Boundary terms in a cluster bound for the ionic Hubbard model on a chain with four-rings, pentagons and five sites per cell at n = 1

Spin-½ electrons move on an infinite one-dimensional lattice with sites A, B, C, D and E in each cell. Each cell's bonds, with the far end's cell offset in brackets, are of four types:
  α: A–B, E–D(1)
  β: A–C, C–E
  γ: A–D, E–B(1)
  δ: B–D(1)
Coordination numbers are 3 for A, B, D and E, and 2 for C.

  H = −Σ_bonds t T_ij + Σ_sites [U d_i + ε n_i],

with T_ij = Σ_σ (c†_iσ c_jσ + h.c.), n_i = n_i↑ + n_i↓ and d_i = n_i↑ n_i↓. Here t = 1 and U = 6; ε = −2 on A and E; ε = 2 on B, C and D. There is n = 1 electron per site, and e is the ground-state energy per site.

Take the clusters I = A0 B0 C0 D1 and II = E0 A1 B1 D1, with sites numbered 1 to 4 in that order. Sites are named by position, so B1 is site B of cell 1. Which equalities between the means of equivalent operators raise their lower bound on e most, starting from equal weights?

Bounds are rounded outwards (lower ones down, upper ones up). Gaps and percentages come from the printed numbers.

Averaging a ground state over the lattice's symmetries keeps its energy and gives equivalent terms equal means. The equivalent sites are A ~ E and B ~ D. So if a cluster operator h has the same total coefficient, for each type of term, as one cell of H − μ Σ n_i, then 5e − 5μ = ⟨h⟩, which is at least the lowest level λ of h over all sectors of particle number and Sᶻ. Each bound has its own best μ, and a cluster's means refer to a mixture of the lowest states of h with the right density. Cluster I has the bonds α 12, β 13, δ 24. Cluster II has the bonds α 14 23, γ 13 24. Equal weights on all their symmetric copies give
  h on I = −(T_12 + T_24) − 2 T_13 + 6(d_1 + d_3) + 4(d_2 + d_4) − 2 n_1 + (4/3)(n_2 + n_4) + 2 n_3 − μ[(n_1 + n_3) + (2/3)(n_2 + n_4)],
  h on II = −0.5(T_14 + T_23) − (T_13 + T_24) + 3(d_1 + d_2) + 2(d_3 + d_4) − (n_1 + n_2) + (2/3)(n_3 + n_4) − μ[0.5(n_1 + n_2) + (1/3)(n_3 + n_4)],
and, adding the two λ, e ≥ −0.8168 at μ ≈ 2.43. The largest sector has 36 states. Some of the means that should agree are (uncertified)
  d_2 in I 0.075, d_4 in I 0.064, d_3 in II 0.046;
  n_2 in I 0.931, n_4 in I 0.944, n_3 in II 0.764;
  T_12 in I 0.477, T_14 in II 0.077.

Upper bounds come from trial states. Uncorrelated sites, filled at random so as to minimize just the on-site terms, have energy 0.4. A Hartree–Fock state (local spins up to 0.39, a net spin of 0.05 per site) gives e ≤ −0.1366. Matrix-product states of bond dimension 16, 40 and 100 give e ≤ −0.2198, −0.2400 and −0.2459. A gap is the distance from a lower bound to −0.2459, relative to the energy 0.4 + 0.2459 = 0.6459 gained over the uncorrelated sites.

If operators F and G are equivalent in the lattice, a multiple of F − G may be added to h, and the best one forces ⟨F⟩ = ⟨G⟩. Below, operators are averaged over the permutations generated by (1 2)(3 4) in II. We write S_i for the spin at i, X_ij = Σ_σ (c†_iσ c_jσ + h.c.) n_i,−σ and Y_ij = Σ_σ (c†_iσ c_jσ + h.c.)(n_i,−σ − n_j,−σ)². For the five types of operator whose means disagree most, among simple ones on up to three orbitals, imposing just the most violated relation gives
  T_12 in I − T_14 in II, with mean 0.400: e ≥ −0.7915;
  X_12 in I − X_14 in II, with mean 0.314: e ≥ −0.7891;
  Y_12 in I − Y_14 in II, with mean 0.279: e ≥ −0.7984;
  n_4 T_23 in I − n_2 T_34 in I, with mean 0.272: e ≥ −0.8098;
  T_23 in I − T_34 in I, with mean 0.247: e ≥ −0.8073.
Each step below makes such trials and keeps the best, reoptimizing all coefficients. An arrow is a translation, and ~ another symmetry.
step | F | G | their sites | ⟨F⟩, ⟨G⟩ before | both after | lower bound | its rise as a share of the starting gap
1 | X_12 in I | X_14 in II | A0 B0 ~ E0 D1 | 0.337, 0.023 | 0.068 | −0.7891 | 4.9%
2 | n_4 in I | n_3 in II | D1 ~ B1 | 0.948, 0.764 | 0.867 | −0.7680 | 3.7%
3 | n_2 in I | n_4 in I | B0 ~ D1 | 1.042, 0.867 | 0.906 | −0.7548 | 2.3%
4 | X_23 in I | X_43 in I | B0 C0 ~ D1 C0 | 0.024, −0.070 | −0.024 | −0.7508 | 0.7%
5 | X_32 in I | X_34 in I | C0 B0 ~ C0 D1 | −0.032, −0.076 | −0.052 | −0.7481 | 0.5%
6 | n_1 in I | n_1 in II | A0 ~ E0 | 1.244, 1.175 | 1.222 | −0.7462 | 0.3%
7 | d_3 in II | d_4 in I | B1 ~ D1 | 0.080, 0.049 | 0.068 | −0.7421 | 0.7%
8 | X_32 in II | X_21 in I | B1 A1 → B0 A0 | 0.120, 0.072 | 0.094 | −0.7408 | 0.2%
9 | Y_34 in I | Y_23 in I | C0 D1 ~ B0 C0 | −0.033, −0.074 | −0.058 | −0.7391 | 0.3%
10 | S_1·S_2 in I | S_1·S_4 in II | A0 B0 ~ E0 D1 | −0.002, −0.047 | −0.017 | −0.7379 | 0.2%
11 | T_23 in I | T_34 in I | B0 C0 ~ C0 D1 | −0.105, −0.147 | −0.126 | −0.7373 | 0.1%
12 | S_2·S_3 in I | S_3·S_4 in I | B0 C0 ~ C0 D1 | 0.011, −0.012 | 0.0003 | −0.7369 | 0.1%
13 | T_12 in I | T_14 in II | A0 B0 ~ E0 D1 | 0.199, 0.180 | 0.186 | −0.7365 | 0.1%
14 | d_1 in II | d_1 in I | E0 ~ A0 | 0.270, 0.264 | 0.267 | −0.7361 | 0.1%
15 | X_42 in I | X_24 in I | D1 B0 ~ B0 D1 | 0.582, 0.570 | 0.578 | −0.7361 | 0%

At step 3 the largest mismatch, 0.302 between X_24 in I and X_42 in I, would have gained 0.0073, against 0.0132 for the one kept. Steps 1, 4, 5, 8, 9, 10, 11, 12 and 15 bring in operators that h did not contain. Rounded to three decimals, the final certificate, at μ = 3.46, adds to h
  0.383(X_12 in I − X_14 in II) + 1.762(n_4 in I − n_3 in II) + 0.911(n_2 in I − n_4 in I) + 0.561(X_23 in I − X_43 in I) + 1.067(X_32 in I − X_34 in I) + 0.778(n_1 in I − n_1 in II) + 1.059(d_3 in II − d_4 in I) + 0.452(X_32 in II − X_21 in I) + 0.424(Y_34 in I − Y_23 in I) + 0.42(S_1·S_2 in I − S_1·S_4 in II) + 0.181(T_23 in I − T_34 in I) + 0.21(S_2·S_3 in I − S_3·S_4 in I) + 0.249(T_12 in I − T_14 in II) + 0.592(d_1 in II − d_1 in I) + 0.036(X_42 in I − X_24 in I).
With 0, 1, 2, … electrons the lowest levels are about 0.00, −5.71, −8.66, −9.726, −9.725, −8.39, −6.65, −1.88, 5.70 on I; 0.00, −4.09, −7.71, −9.93, −11.255, −11.255, −10.55, −8.63, −6.30 on II. The proved minima give e ≥ [−9.7257 − 11.2553 + 3.46 × 5]/5 = −0.7362. A separate certificate, not shown, has less rounded coefficients, and its own minima over all particle numbers give −0.7361.

Optimizing the weights of H's terms imposes 7 relations and gives −0.7497. Whole families, with P_ij = c†_i↑ c†_i↓ c_j↓ c_j↑ + h.c., S_ij = ½ c†_i σ c_j + h.c. (σ being the Pauli matrices) and R_kij = c†_k↑ c†_k↓ (c_i↓ c_j↑ + c_j↓ c_i↑) + h.c., add to that:
family | more relations | lower bound | share of that gap closed
+ X_ij | 5 | −0.7396 | 2.0%
+ S_i·S_j | 2 | −0.7450 | 0.9%
+ S_k·S_ij | 1 | −0.7460 | 0.7%
+ d_k T_ij | 1 | −0.7460 | 0.7%
+ T_ij | 1 | −0.7462 | 0.7%
+ Y_ij | 2 | −0.7469 | 0.6%
+ n_k T_ij | 1 | −0.7475 | 0.4%
+ n_i d_j | 5 | −0.7486 | 0.2%
+ P_ij | 2 | −0.7490 | 0.1%
+ n_k S_i·S_j | 1 | −0.7492 | 0.1%
+ R_kij | 1 | −0.7492 | 0.1%
+ d_k S_i·S_j | 1 | −0.7494 | 0.1%
+ the families on up to two orbitals together | 21 | −0.7360 | 2.7%
+ the families on up to three orbitals together | 27 | −0.7360 | 2.7%
The first eight families' largest mismatches at the optimized weights are X_23 in I 0.020 against X_43 in I −0.077; S_1·S_2 in I −0.020 against S_1·S_4 in II −0.075; S_4·S_23 in I 0.117 against S_2·S_34 in I 0.023; d_4 T_23 in I 0.012 against d_2 T_34 in I −0.021; T_23 in I −0.064 against T_34 in I −0.201; Y_23 in I −0.012 against Y_34 in I −0.093; n_4 T_23 in I −0.013 against n_2 T_34 in I −0.156; n_1 d_2 in I 0.080 against n_1 d_4 in II 0.076.
The families n_i n_j and d_i d_j, with four relations in all, gain next to nothing alone and have no row. The last row took <0.1 s from a warm start, and the 15 chosen relations reach 99.9% of its gain over their starting point.

The gap 0.4901 of the best bound splits among the terms of H by the difference of their uncertified means:
term | coefficient per site | mean in the bound | in the best trial state | part of the gap
d_i on A and E | 2.4 | 0.267 | 0.273 | 0.014
n_i on A and E | −0.8 | 1.223 | 1.244 | −0.017
d_i on B and D | 2.4 | 0.068 | 0.044 | −0.058
n_i on B and D | 0.8 | 0.882 | 0.863 | −0.015
d_i on C | 1.2 | 0.044 | 0.024 | −0.024
n_i on C | 0.4 | 0.788 | 0.786 | −0.001
T_ij on α bonds | −0.4 | 0.188 | 0.687 | −0.200
T_ij on β bonds | −0.4 | 1.670 | 0.901 | 0.308
T_ij on γ bonds | −0.4 | 1.533 | 0.671 | 0.345
T_ij on δ bonds | −0.2 | 1.393 | 0.704 | 0.138

Result: −0.7360 ≤ e ≤ −0.2459, a gap of 76%. The lower bound comes from adding the families on up to two orbitals together, by a separate certificate that is not shown. The best mean-field energy found, −0.1366, is too high by 0.1093 to 0.5994.